Ground state of 21 particles with the Yukawa repulsion exp(−r)/r on a sphere under gravity

21 identical classical particles lie on the sphere ρ² + z² = 1, each with the energy U = (1 + z) (ρ is the distance from the z axis). Each of the 210 pairs adds v = exp(−r)/r, with r the straight-line distance. Enclose the lowest energy E₀ over all configurations.

Bounds are rounded outwards (lower ones down, upper ones up). Gaps come from the printed bounds.

The tangent in r² at r = 1.45 gives v ≥ 0.35994 − 0.094256r² (rounded outwards). All points lie in a ball of squared radius 1, so Σ_pairs r² ≤ 441, while U ≥ 0, and E₀ ≥ 34.0.

The best of 600 numerical descents (point group C1), with its particles grouped by place on the meridian, and with distances and energies from the unrounded positions:
particles | ρ | z | azimuths φ (°) | nearest r | ΣU | Σv within
2 | 0.41 to 0.49 | 0.87 to 0.91 | 82 238 | 0.835 | 3.782 | 0.467
1 | 0.715 | 0.699 | 329 | 0.792 | 1.699 | 0
5 | 0.86 to 0.96 | 0.27 to 0.52 | 26 111 165 217 271 | 0.76 to 0.83 | 6.817 | 2.439
2 | 0.999 | −0.02 to 0.05 | 67 317 | 0.73 to 0.74 | 2.027 | 0.120
7 | 0.84 to 0.98 | −0.54 to −0.19 | 0 40 98 145 191 238 285 | 0.7 to 0.75 | 4.268 | 5.829
2 | 0.58 to 0.64 | −0.81 to −0.77 | 156 336 | 0.701 | 0.418 | 0.241
2 | 0.31 to 0.42 | −0.95 to −0.91 | 60 242 | 0.699 | 0.144 | 0.652
Pairs between rows add 43.216. The total, verified and rounded up, gives E₀ ≤ 72.12.

Let K(x, x′) = Σ_m K_m(s, s′) cos m(φ − φ′), s being the place on the meridian. If each K_m is a positive semidefinite form in a few functions of s, then Σ_ij K, with i = j included, is a sum of squares. Subtracting it and sharing the one-body terms among the pairs gives E₀ ≥ 210 min [v − 2K(x, x′) + W(x) + W(x′)] with W = [U − K(x, x)]/20. With functions adapted to the trial configuration above, a semidefinite program picks K at sampled positions, and the minimum is then bounded rigorously on small cells that cover all positions. Its dual, the relaxed optimum, is a pair distribution that no configuration need have. The table gives its (uncertified) particle count and mean z in zones cut midway between the rows above, omitting zones with under 0.01 and merging neighbours whose means nearly coincide. Gaps are relative to 21a|v′(a)| = 24.0, with a = 0.730 the median nearest distance.
functions for m = 0, 1, … | relaxed optimum | lower bound | gap | seconds
5 3 1 | 0.06 at 0.95, 7.77 at 0.57, 0.04 at ≈0, 12.55 at −0.58, 0.49 at −0.75, 0.09 at −0.95 | 61.5 | 44% | 6.7
6 4 2 2 1 | 0.92 at 0.86, 3.31 at 0.73, 0.54 at 0.41, 8.19 at −0.01, 0.51 at −0.43, 7.35 at −0.76, 0.18 at −0.92 | 67.64 | 19% | 5.4
8 6 5 4 3 2 1 | 1.74 at 0.89, 1.26 at 0.72, 4.96 at 0.35, 1.33 at 0.07, 7.42 at −0.36, 2.18 at −0.79, 2.11 at −0.91 | 71.78 | 1.4% | 5.9
11 9 8 7 6 5 3 3 2 | 1.73 at 0.89, 1.36 at 0.7, 4.38 at 0.39, 2.87 at 0.02, 6.5 at −0.4, 2.41 at −0.78, 1.75 at −0.93 | 71.93 | 0.79% | 8.7
13 12 11 10 9 8 7 6 5 4 3 2 1 | 1.62 at 0.9, 1.53 at 0.7, 4.26 at 0.39, 2.89 at 0.03, 6.37 at −0.39, 2.43 at −0.76, 1.9 at −0.93 | 71.95 | 0.71% | 11

Of the best kernel's gap of 0.17 (with shares from unrounded values), 49% is the trial's Σ_ij K, led by m = 3 (10%), m = 5 (9%), m = 2 (8%) and m = 4 (7%). Passing from sampled positions to whole cells loses 18%, and the rest is pairs above the minimum.

The number n of particles with z > cos(7π/16) ≈ 0.195 is 8 in the trial and 7.09 in the best kernel's relaxed optimum. Adding up the table's zones by their means would give 7.41, but the cut runs through a zone. Once n is fixed, pairs with two, one or no particles there can have separate minima. For n = 8 a new kernel gives 28 × 0.342621 + 104 × 0.34258 + 78 × 0.342547 ≥ 71.94. One more kernel is made for n = 0 to 7 together and one for n = 9 to 21 together (21 s in all), and each n takes the best bound from any kernel, the earlier ones included:
n | E, at least
0 to 18 | 71.95
19 to 21 | 71.96
No value of n is ruled out. In all, 71.95 ≤ E₀ ≤ 72.12, a gap of 0.71% against the tangent's 159%.